Eight impenetrable particles of unequal masses

Point particles of masses 3, 6, 4, 6, 4, 6, 4 and 6 keep that order in a hard box of length 1. H = −Σ(1/mᵢ)∂ᵢ², and ψ vanishes at every contact, so this is a billiard in an 8-simplex. Bound its ground energy E, in units of π².

Bounds are rounded outwards (lower ones down, upper ones up). Percentages come from the printed bounds.

Equal masses m are free fermions with E = 204/m, and adding mass lowers E, so 34 ≤ E ≤ 68.

Let s₀, …, s₈ be the gaps. Their product φ is positive, and its local energy Hφ/φ, whose minimum is a lower bound (Barta), is 2/(3s₀s₁) + 1/(3s₁s₂) + 1/(2s₂s₃) + 1/(3s₃s₄) + 1/(2s₄s₅) + 1/(3s₅s₆) + 1/(2s₆s₇) + 1/(3s₇s₈). Apply AM–GM with the weights (8, 3, 6, 4, 6, 4, 5, 6)/42. The resulting monomial is least at s = (8, 11, 9, 10, 10, 10, 9, 11, 6)/84, so π²E ≥ 8×42³/(6⁶·8⁸·9¹⁸·10³⁰·11²²·18³·20⁵·24²⁸·36⁶)^(1/42), or E ≥ 27.51.

Dropping the kinetic energy of every (k + 1)-th particle turns it into a wall that may stand anywhere. A block between walls costs e/length², and by Hölder the blocks together cost at least (Σ∛e)³. Unequal blocks are triangles and tetrahedra, certified by finite elements. Their e and all cube roots are rounded down.

k | frozen particles | blocks' masses and e | cost
1 | 1, 3, 5, 7 | (6) 1/6; (6) 1/6; (6) 1/6; (6) 1/6 | (0.550 + 0.550 + 0.550 + 0.550)³ ≥ 10.64
1 | 2, 4, 6, 8 | (3) 1/3; (4) 1/4; (4) 1/4; (4) 1/4 | (0.693 + 0.629 + 0.629 + 0.629)³ ≥ 17.17
2 | 1, 4, 7 | (6, 4) 1.031; (4, 6) 1.031; (6) 1/6 | (1.010 + 1.010 + 0.550)³ ≥ 16.97
2 | 2, 5, 8 | (3) 1/3; (4, 6) 1.031; (6, 4) 1.031 | (0.693 + 1.010 + 1.010)³ ≥ 19.96
2 | 3, 6 | (3, 6) 1.214; (6, 4) 1.031; (4, 6) 1.031 | (1.066 + 1.010 + 1.010)³ ≥ 29.38
3 | 1, 5 | (6, 4, 6) 2.662; (6, 4, 6) 2.662 | (1.385 + 1.385)³ ≥ 21.25
3 | 2, 6 | (3) 1/3; (4, 6, 4) 3.132; (4, 6) 1.031 | (0.693 + 1.463 + 1.010)³ ≥ 31.73
3 | 3, 7 | (3, 6) 1.214; (6, 4, 6) 2.662; (6) 1/6 | (1.066 + 1.385 + 0.550)³ ≥ 27.02
3 | 4, 8 | (3, 6, 4) 3.506; (4, 6, 4) 3.132 | (1.519 + 1.463)³ ≥ 26.51

Each particle moves in k of its k + 1 rows, so E ≥ 10.64 + 17.17 ≥ 27.81, E ≥ (16.97 + 19.96 + 29.38)/2 ≥ 33.15 and E ≥ (21.25 + 31.73 + 27.02 + 26.51)/3 ≥ 35.50. From above, try Πsᵃ, with a power a for each gap.

gap | adjacent Σ1/m | a | Σ(1/m)/(2a − 1) | mean s
s₀ | 1/3 | 3/2 | 1/6 | 4/35.5 = 0.113
s₁ | 1/3 + 1/6 = 1/2 | 3/2 | 1/4 | 4/35.5 = 0.113
s₂ | 1/6 + 1/4 = 5/12 | 3/2 | 5/24 | 4/35.5 = 0.113
s₃ | 1/4 + 1/6 = 5/12 | 3/2 | 5/24 | 4/35.5 = 0.113
s₄ | 1/6 + 1/4 = 5/12 | 3/2 | 5/24 | 4/35.5 = 0.113
s₅ | 1/4 + 1/6 = 5/12 | 3/2 | 5/24 | 4/35.5 = 0.113
s₆ | 1/6 + 1/4 = 5/12 | 3/2 | 5/24 | 4/35.5 = 0.113
s₇ | 1/4 + 1/6 = 5/12 | 3/2 | 5/24 | 4/35.5 = 0.113
s₈ | 1/6 | 5/4 | 1/9 | 3.5/35.5 = 0.099

With Σ(2a + 1) = 35.5 and the fourth column's sum, Dirichlet's integral gives π²E ≤ 34.5×33.5×(16/9)/4. A polynomial factor improves on it:

degree | terms | E ≤ | excess over 35.50 | time
0 | 1 | 52.05 | 47% | 10 ms
1 | 9 | 51.47 | 45% | 10 ms
2 | 45 | 47.84 | 35% | 10 ms
3 | 165 | 46.93 | 32% | 30 ms

So 35.50 ≤ E ≤ 46.93, where the lower bound is that of k = 3. The last trial state has the mean gaps (0.106, 0.120, 0.115, 0.116, 0.115, 0.115, 0.114, 0.114, 0.085).